Cutting a 12-site piece of the triangular lattice into fragments: lower bounds in the attractive Hubbard model

The sites, with one orbital each, lie on a triangular grid:

     1
   2
 3   4       5   6
   7   8   9  10
    11  12

The 19 nearest-neighbour bonds are 1–2–3–4, 5–6, 7–8–9–10, 11–12, 2–4, 3–7, 4–7, 4–8, 5–9, 5–10, 6–10, 7–11, 8–11, 8–12 and 9–12. The Hamiltonian is H = −t Σ hᵢⱼ + U Σ nᵢ↑nᵢ↓, where hᵢⱼ = Σσ (c†ᵢσ cⱼσ + h.c.) hops along a bond. Here t = 1 and U = −6, so energies are in units of t.

We bound E₀, the lowest energy of this finite lattice model with 12 electrons, using interacting pieces of at most six sites.

Bounds are rounded outwards (lower ones down, upper ones up). Gaps and percentages come from the printed numbers.

From above, the best determinant found gives −41.148 and a Lanczos vector of spin 0 over 853,776 determinants gives E₀ ≤ −42.811, with a hopping energy of −11.9. For a lower bound, put xᵢ = nᵢ − 1 and qᵢ = xᵢ²/2. Since Σxᵢ = 0, the on-site terms equal −6Σqᵢ, and any multiple μΣxᵢ can be subtracted. If H is cut into pieces, E₀ is at least the sum of their lowest eigenvalues, each taken over all electron numbers N and spins S (Anderson's bound).

Start with the bonds. Each term is shared equally among those of the 19 pieces that contain it. Here μ = 0. Like pieces share a row.

piece | how many | N, S | energy ≥
−h₁₂ − 6q₁ − 2q₂ | 1 | 2, 0 | −4.8285
−h₂₃ − 2(q₂ + q₃) | 3 | 2, 0 | −3.2361
−h₂₄ − 2q₂ − (3/2)q₄ | 7 | 2, 0 | −3.0581
−h₄₇ − (3/2)(q₄ + q₇) | 1 | 2, 0 | −2.8861
−h₄₈ − 1.5q₄ − 1.2q₈ | 3 | 2, 0 | −2.7859
−h₅₆ − 2q₅ − 3q₆ | 2 | 2, 0 | −3.6085
−h₈,₁₁ − 1.2q₈ − 2q₁₁ | 2 | 2, 0 | −2.9541

So E₀ ≥ −4.8285 − 3×3.2361 − 7×3.0581 − 2.8861 − 3×2.7859 − 2×3.6085 − 2×2.9541 = −60.3125. The pieces' ground states disagree: ⟨q₂⟩ is 0.350 in {2, 4} but 0.427 in {1, 2} (the symmetry-averaged trial state has 0.428). Moving a little of a term to the piece where it contributes the higher energy raises the sum.

The next table tunes the shares, then adds a free-electron piece that spans the whole graph (its minimum is −Σ|one-electron levels|), and then lets overlapping pieces trade terms Sᵢ·Sⱼ, xᵢxⱼ and longer hops that cancel in the sum. Each entry has its own tuned μ. A piece that lies inside a larger one is dropped. A linking piece is a bond that those rings miss, with its neighbours if that makes at most six.

pieces | how many | sites in each | equal | tuned | free piece | trades | gap/hopping energy | seconds
bonds | 19 | 2 | −60.32 | −60.05 | −50.29 | −50.29 | 63% | 2.4
stars (a site and its neighbours) | 6 | 4–6 | −45.37 | −43.79 | −43.79 | −43.67 | 7.2% | 7.4
connected triples | 31 | 3 | −51.37 | −47.83 | −47.22 | −47.07 | 36% | 8.7
connected sets of four | 51 | 4 | −50.62 | −44.96 | −44.96 | −44.72 | 16% | 94
fused triangles (joined in pairs where they share a bond) with linking pieces | 7 | 4 | −46.11 | −45.08 | −45.07 | −44.95 | 18% | 1.2

For the stars, the three steps remove 62%, 0% and 5% of the equal shares' gap.

Here is a whole certificate on the stars, with the shares from the column “tuned” rounded. Here μ = 0.22. A piece's slack is its mean in the trial state less its bound.

piece | copies | N, S | energy ≥ | slack
−h₁₂ − 0.34h₂₃ − 0.31h₂₄ + 0.03h₃₄ − 6q₁ − 4.5q₂ − 0.02q₃ + 0.01q₄ − 0.22x₁ − 0.16x₂ + 0.04x₃ + 0.03x₄ | 1 | 2, 0 | −6.089 | 0.088
−0.66h₂₃ − 0.69(h₂₄ + h₄₇) − 0.99h₃₄ − 0.88h₃₇ − 0.52h₄₈ − 0.21h₇₈ − 1.5q₂ − 5.78q₃ − 5.93q₄ − 2.03q₇ + 0.18q₈ − 0.06x₂ − 0.26x₃ − 0.33x₄ − 0.14x₇ + 0.02x₈ | 1 | 6, 0 | −9.406 | 0.265
−0.04(h₃₄ + h₄₈) − 0.12(h₃₇ + h₇,₁₁) − 0.11h₄₇ − 0.08h₇₈ − 0.02h₈,₁₁ − 0.2q₃ − 0.23q₄ − 1.26q₇ + 0.01q₈ − 0.11q₁₁ − 0.01(x₄ + x₈) − 0.02x₇ | 1 | 6, 0 | −1.116 | 0.059
−0.2h₄₇ − 0.44h₄₈ − 0.71h₇₈ − 0.88h₇,₁₁ − 0.57h₈₉ − 0.98h₈,₁₁ − 0.97h₈,₁₂ − 0.52h₉,₁₂ − h₁₁,₁₂ + 0.15q₄ − 2.71q₇ − 6.25q₈ − 0.48q₉ − 5.89q₁₁ − 5.5q₁₂ + 0.09x₄ − 0.06x₇ − 0.22(x₈ + x₁₁) − 0.05x₉ − 0.18x₁₂ | 1 | 5, 1/2 | −12.713 | 0.267
−(h₅₆ + h₆,₁₀) − 0.47(h₅₉ + h₉,₁₀) − 0.89h₅,₁₀ − 5.21(q₅ + q₁₀) − 6q₆ + 0.29q₉ − 0.19(x₅ + x₁₀) − 0.22x₆ + 0.03x₉ | 1 | 3, 1/2 | −9.653 | 0.069
−0.53(h₅₉ + h₉,₁₀) − 0.11h₅,₁₀ − 0.43h₈₉ − 0.03h₈,₁₂ − 0.48h₉,₁₂ − 0.79(q₅ + q₁₀) + 0.06q₈ − 5.81q₉ − 0.5q₁₂ − 0.03(x₅ + x₁₀) − 0.01x₈ − 0.2x₉ − 0.04x₁₂ | 1 | 6, 0 | −4.825 | 0.242

So E₀ ≥ −6.089 − 9.406 − 1.116 − 12.713 − 9.653 − 4.825 = −43.802. The slacks add up to 0.990, which is this certificate's gap up to rounding, and 27% of that lies in the piece on {4, 7, 8, 9, 11, 12}. The best entry in the table of all the cuts gives −43.67 ≤ E₀ ≤ −42.811.